A particle on a graph of six sites and ten bonds with two leads

A particle hops with amplitude −1 along the bonds 1–2, 1–3, 2–3, 2–4, 2–5, 3–4, 3–5, 3–6, 4–6, 5–6, and along semi-infinite chains: one at site 4 and one at site 6. The graph's sites have energies ε, and the chains' sites 0. Is the bottom of the spectrum, E₀, a bound state below the band edge −2?
  (a) ε = (2, 1, 3, 3, 2, 0)
  (b) ε = (0, 0, 0, 0, 0, 0)
  (c) ε = (1, 0, 0, 1, 1, 1)
  (d) ε = (2, 2, 1, 1, 2, 0)

Bounds are rounded outwards (lower ones down, upper ones up). Percentages come from the rounded numbers as printed.

(a) No hopping is positive, so for any positive ψ, H minus the ratios Hψ/ψ is a sum of squares. The least ratio is therefore a lower bound, even if ψ is not normalizable. Let ψ change by a factor x with each step out along a chain, where the ratio is then −x − 1/x. With x = 7/11 and ψ = (8, 17, 16, 14, 15, 29), Hψ on the graph is
  16 − 17 − 16 = −17, 17 − 8 − 16 − 14 − 15 = −36, 48 − 8 − 17 − 14 − 15 − 29 = −35, 42 − 17 − 16 − 29 − 98/11 = −318/11, 30 − 17 − 16 − 29 = −32, −16 − 14 − 15 − 203/11 = −698/11
The least ratio is −698/319 there and −170/77 outside, so E₀ ≥ −170/77 ≥ −2.2078.

For an upper bound, take x = 2/3 and ψ = (1, 2, 2, 2, 2, 4). A chain at site i has the amplitudes ψᵢx, ψᵢx², …, which add ψᵢ²x²/(1 − x²) to the squared norm and −2ψᵢ²x/(1 − x²) to the energy. Over the chains Σψᵢ² = 20, so ⟨H⟩ = [−2(2 + 2 + 4 + 4 + 4 + 4 + 4 + 8 + 8 + 8) + 2 + 4 + 12 + 12 + 8 − 20·(12/5)]/[33 + 20·(4/5)] = −106/49 ≤ −2.1632. As that is below −2, the particle binds.

Hence −2.2078 ≤ E₀ ≤ −2.1632, a gap of 27% of the trial state's binding energy (2.1632 − 2 = 0.1632). Numerically (uncertified) E₀ ≈ −2.1711, so the lower bound has 82% of the slack.

(b) With x = 3/10 and ψ = (13, 21, 25, 20, 18, 19), Hψ is
  −21 − 25 = −46, −13 − 25 − 20 − 18 = −76, −13 − 21 − 20 − 18 − 19 = −91, −21 − 25 − 19 − 6 = −71, −21 − 25 − 19 = −65, −25 − 20 − 18 − 57/10 = −687/10
The least ratio is −91/25 there and −109/30 outside, so E₀ ≥ −3.64.

For an upper bound, take x = 1/3 and ψ = (4, 7, 8, 6, 6, 6). Over the chains Σψᵢ² = 72, so ⟨H⟩ = [−2(28 + 32 + 56 + 42 + 42 + 48 + 48 + 48 + 36 + 36) − 72·(3/4)]/[237 + 72·(1/8)] = −443/123 ≤ −3.6016. As that is below −2, the particle binds.

Hence −3.64 ≤ E₀ ≤ −3.6016, a gap of 2.4% of the trial state's binding energy (3.6016 − 2 = 1.6016). Numerically E₀ ≈ −3.6064, so the lower bound has 88% of the slack.

(c) With x = 2/5 and ψ = (9, 17, 20, 13, 12, 12), Hψ is
  9 − 17 − 20 = −28, −9 − 20 − 13 − 12 = −54, −9 − 17 − 13 − 12 − 12 = −63, 13 − 17 − 20 − 12 − 26/5 = −206/5, 12 − 17 − 20 − 12 = −37, 12 − 20 − 13 − 12 − 24/5 = −189/5
The least ratio is −54/17 there and −29/10 outside, so E₀ ≥ −54/17 ≥ −3.1765.

For an upper bound, take x = 1/3 and ψ = (4, 8, 9, 6, 5, 5). Over the chains Σψᵢ² = 61, so ⟨H⟩ = [−2(32 + 36 + 72 + 48 + 40 + 54 + 45 + 45 + 30 + 25) + 16 + 36 + 25 + 25 − 61·(3/4)]/[247 + 61·(1/8)] = −6382/2037 ≤ −3.1330. As that is below −2, the particle binds.

Hence −3.1765 ≤ E₀ ≤ −3.1330, a gap of 3.8% of the trial state's binding energy (3.133 − 2 = 1.133). Numerically E₀ ≈ −3.1385, so the lower bound has 87% of the slack.

(d) With x = 5/11 and ψ = (8, 14, 23, 20, 14, 26), Hψ is
  16 − 14 − 23 = −21, 28 − 8 − 23 − 20 − 14 = −37, 23 − 8 − 14 − 20 − 14 − 26 = −59, 20 − 14 − 23 − 26 − 100/11 = −573/11, 28 − 14 − 23 − 26 = −35, −23 − 20 − 14 − 130/11 = −757/11
The least ratio is −757/286 there and −146/55 outside, so E₀ ≥ −146/55 ≥ −2.6546.

For an upper bound, take x = 1/2 and ψ = (3, 5, 8, 7, 5, 9). Over the chains Σψᵢ² = 130, so ⟨H⟩ = [−2(15 + 24 + 40 + 35 + 25 + 56 + 40 + 72 + 63 + 45) + 18 + 50 + 64 + 49 + 50 − 130·(4/3)]/[253 + 130·(1/3)] = −331/127 ≤ −2.6062. As that is below −2, the particle binds.

Hence −2.6546 ≤ E₀ ≤ −2.6062, a gap of 8.0% of the trial state's binding energy (2.6062 − 2 = 0.6062). Numerically E₀ ≈ −2.6096, so the lower bound has 93% of the slack.